A rational local energy for a quadratic-plus-quartic potential in two dimensions

(a) A particle in two dimensions has H = −∇² + V with V = 2r⁴ + 2r² (ħ²/2m = 1). E₀ is its lowest energy. Bound E₀ by Barta's inequality, with a polynomial factor in the positive function, and by a trial state.
(b) E₀ is its lowest energy with angular momentum ℓ = 2. The rest is as in (a).
(c) E₀ is its lowest energy with angular momentum ℓ = 3. The rest is as in (a).

Bounds are rounded outwards (lower ones down, upper ones up). Gaps and percentages come from the rounded numbers as printed.

(a) The ground state has no node, so work among radial states. Here ∇²ψ = ψ″ + ψ′/r, with weight r.

If ψ > 0 and U = Hψ/ψ, the energy of any gψ is ∫ψ²(g′² + Ug²) with the same weight, so E₀ ≥ inf U.

Take ψ = φ = e^(−r²). Then
  ψ′/φ = −2r
  ∇²ψ/φ = 4r² − 4
  U = 2r⁴ − 2r² + 4
  U − 7/2 = 2r⁴ − 2r² + 1/2 = 2(r² − 1/2)² ≥ 0
so E₀ ≥ 7/2 = 3.5.

Take ψ = (1 + r²/2)φ with φ = e^(−35r²/24). Then
  ψ′/φ = −35r³/24 − 23r/12
  ∇²ψ/φ = 1225r⁴/288 − 35r²/144 − 23/6
  U = (r⁶ − 361r⁴/288 + 323r²/144 + 23/6)/(1 + r²/2)
  (r² + 2)(U − 1915/504) = 2r⁶ − 361r⁴/144 + 173r²/252 + 17/252 = (r² − 2/3)²(2r² + 17/112) + r⁴/126 ≥ 0
so E₀ ≥ 1915/504 > 3.7996.

Upper bound. The mean energy of any trial state is at least E₀. The state ψ = e^(−ar²/2) has ⟨rⁿ⁺²⟩/⟨rⁿ⟩ = (n + 2)/(2a), and kinetic energy a. So ⟨H⟩ = a + 4/a² + 2/a, which has a minimum near a = 2.33, and a = 7/3 gives E₀ ≤ 7/3 + 36/49 + 6/7 = 577/147 < 3.9252.

A more flexible state does better. Take ψ = (1 + 3r²/4)φ with φ = e^(−13r²/8), so that ψ′/φ = −39r³/16 − 7r/4. Averaging over the normalized φ², ⟨rⁿ⁺²⟩/⟨rⁿ⟩ = 2(n + 2)/13, so ⟨r²⟩ = 4/13, ⟨r⁴⟩ = 32/169, ⟨r⁶⟩ = 384/2197 and ⟨r⁸⟩ = 6144/28561. Then
  norm = ⟨9r⁴/16 + 3r²/2 + 1⟩ = 18/169 + 6/13 + 1 = 265/169
  kinetic = ⟨1521r⁶/256 + 273r⁴/32 + 49r²/16⟩ = 27/26 + 21/13 + 49/52 = 187/52
  potential = ⟨9r⁸/8 + 33r⁶/8 + 5r⁴ + 2r²⟩ = 6912/28561 + 1584/2197 + 160/169 + 8/13 = 72120/28561
and E₀ ≤ (187/52 + 72120/28561)/(265/169) < 3.9038.

So 3.7996 ≤ E₀ ≤ 3.9038, a gap of 2.7% of the zero-point energy. Numerically (uncertified) E₀ ≈ 3.90225. On the same scale the lower bounds 3.5000 and 3.7996 miss it by 10% and 2.6%, and the upper bounds 3.9252 and 3.9038 by 0.59% and 0.040%.

(b) Writing ψ = r²e^(2iθ)f(r) makes f a radial function in 6 dimensions, with ∇²f = f″ + 5f′/r and weight r⁵.

If f > 0 and U = Hf/f, the energy of any gf is ∫f²(g′² + Ug²) with the same weight, so E₀ ≥ inf U.

Take f = φ = e^(−5r²/4). Then
  f′/φ = −5r/2
  ∇²f/φ = 25r²/4 − 15
  U = 2r⁴ − 17r²/4 + 15
  U − 38/3 = 2r⁴ − 17r²/4 + 7/3 = 2(r² − 17/16)² + 29/384 ≥ 0
so E₀ ≥ 38/3 > 12.666.

Take f = (1 + r²/2)φ with φ = e^(−13r²/8). Then
  f′/φ = −13r³/8 − 9r/4
  ∇²f/φ = 169r⁴/32 − 91r²/16 − 27/2
  U = (r⁶ − 73r⁴/32 + 123r²/16 + 27/2)/(1 + r²/2)
  (r² + 2)(U − 529/40) = 2r⁶ − 73r⁴/16 + 43r²/20 + 11/20 = (r² − 5/4)²(2r² + 1/5) + (19/80)(r² − 1)² ≥ 0
so E₀ ≥ 529/40 = 13.225.

Take f = (1 + 4r²/5 + 17r⁴/50)φ with φ = e^(−2r²). Then
  f′/φ = −34r⁵/25 − 46r³/25 − 12r/5
  ∇²f/φ = 136r⁶/25 − 156r⁴/25 − 128r²/25 − 72/5
  U = (17r⁸/25 − 79r⁶/25 + 246r⁴/25 + 178r²/25 + 72/5)/(1 + 4r²/5 + 17r⁴/50)
  (17r⁴ + 40r² + 50)(U − 337/25) = 34r⁸ − 158r⁶ + 6571r⁴/25 − 916r²/5 + 46 = (r² − 8/5)²[34(r² − 123/170)² + 2311/13600] + 313r⁴/800 + 63r²/250 ≥ 0
so E₀ ≥ 337/25 = 13.48.

Upper bound. The state f = e^(−ar²/2) has ⟨rⁿ⁺²⟩/⟨rⁿ⟩ = (n + 6)/(2a), and kinetic energy 3a. So ⟨H⟩ = 3a + 24/a² + 6/a, which has a minimum near a = 2.78, and a = 8/3 gives E₀ ≤ 8 + 27/8 + 9/4 = 109/8 = 13.625.

A more flexible state does better. Take f = (1 + 9r²/10)φ with φ = e^(−9r²/5), so that f′/φ = −81r³/25 − 9r/5. Averaging over the normalized φ², ⟨rⁿ⁺²⟩/⟨rⁿ⟩ = 5(n + 6)/36, so ⟨r²⟩ = 5/6, ⟨r⁴⟩ = 25/27, ⟨r⁶⟩ = 625/486 and ⟨r⁸⟩ = 3125/1458. Then
  norm = ⟨81r⁴/100 + 9r²/5 + 1⟩ = 3/4 + 3/2 + 1 = 13/4
  kinetic = ⟨6561r⁶/625 + 1458r⁴/125 + 81r²/25⟩ = 27/2 + 54/5 + 27/10 = 27
  potential = ⟨81r⁸/50 + 261r⁶/50 + 28r⁴/5 + 2r²⟩ = 125/36 + 725/108 + 140/27 + 5/3 = 460/27
and E₀ ≤ (27 + 460/27)/(13/4) = 4756/351 < 13.550.

So 13.480 ≤ E₀ ≤ 13.550, a gap of 0.52% of the height above the bottom of the well. Numerically (uncertified) E₀ ≈ 13.5458. On the same scale the lower bounds 12.666, 13.225 and 13.480 miss it by 6.5%, 2.4% and 0.49%, and the upper bounds 13.625 and 13.550 by 0.58% and 0.031%.

(c) Writing ψ = r³e^(3iθ)f(r) makes f a radial function in 8 dimensions, with ∇²f = f″ + 7f′/r and weight r⁷.

Take f = φ = e^(−4r²/3). Then
  f′/φ = −8r/3
  ∇²f/φ = 64r²/9 − 64/3
  U = 2r⁴ − 46r²/9 + 64/3
  U − 18 = 2r⁴ − 46r²/9 + 10/3 = 2(r² − 23/18)² + 11/162 ≥ 0
so E₀ ≥ 18.

Take f = (1 + r²/2)φ with φ = e^(−5r²/3). Then
  f′/φ = −5r³/3 − 7r/3
  ∇²f/φ = 50r⁴/9 − 80r²/9 − 56/3
  U = (r⁶ − 23r⁴/9 + 98r²/9 + 56/3)/(1 + r²/2)
  (r² + 2)(U − 167/9) = 2r⁶ − 46r⁴/9 + 29r²/9 + 2/9 = (r² − 4/3)²(2r² + 1/8) + 7r⁴/72 ≥ 0
so E₀ ≥ 167/9 > 18.55.

Upper bound, from the last function. Averaging over the normalized φ², ⟨rⁿ⁺²⟩/⟨rⁿ⟩ = 3(n + 8)/20, so ⟨r²⟩ = 6/5, ⟨r⁴⟩ = 9/5, ⟨r⁶⟩ = 81/25 and ⟨r⁸⟩ = 1701/250. Then
  norm = ⟨r⁴/4 + r² + 1⟩ = 9/20 + 6/5 + 1 = 53/20
  kinetic = ⟨25r⁶/9 + 70r⁴/9 + 49r²/9⟩ = 9 + 14 + 98/15 = 443/15
  potential = ⟨r⁸/2 + 5r⁶/2 + 4r⁴ + 2r²⟩ = 1701/500 + 81/10 + 36/5 + 12/5 = 10551/500
and E₀ ≤ (443/15 + 10551/500)/(53/20) = 75953/3975 < 19.11.

So 18.55 ≤ E₀ ≤ 19.11, a gap of 2.9% of the height above the bottom of the well. Numerically (uncertified) E₀ ≈ 19.037. On the same scale the lower bounds 18.00 and 18.55 miss it by 5.4% and 2.6%, and the upper by 0.38%.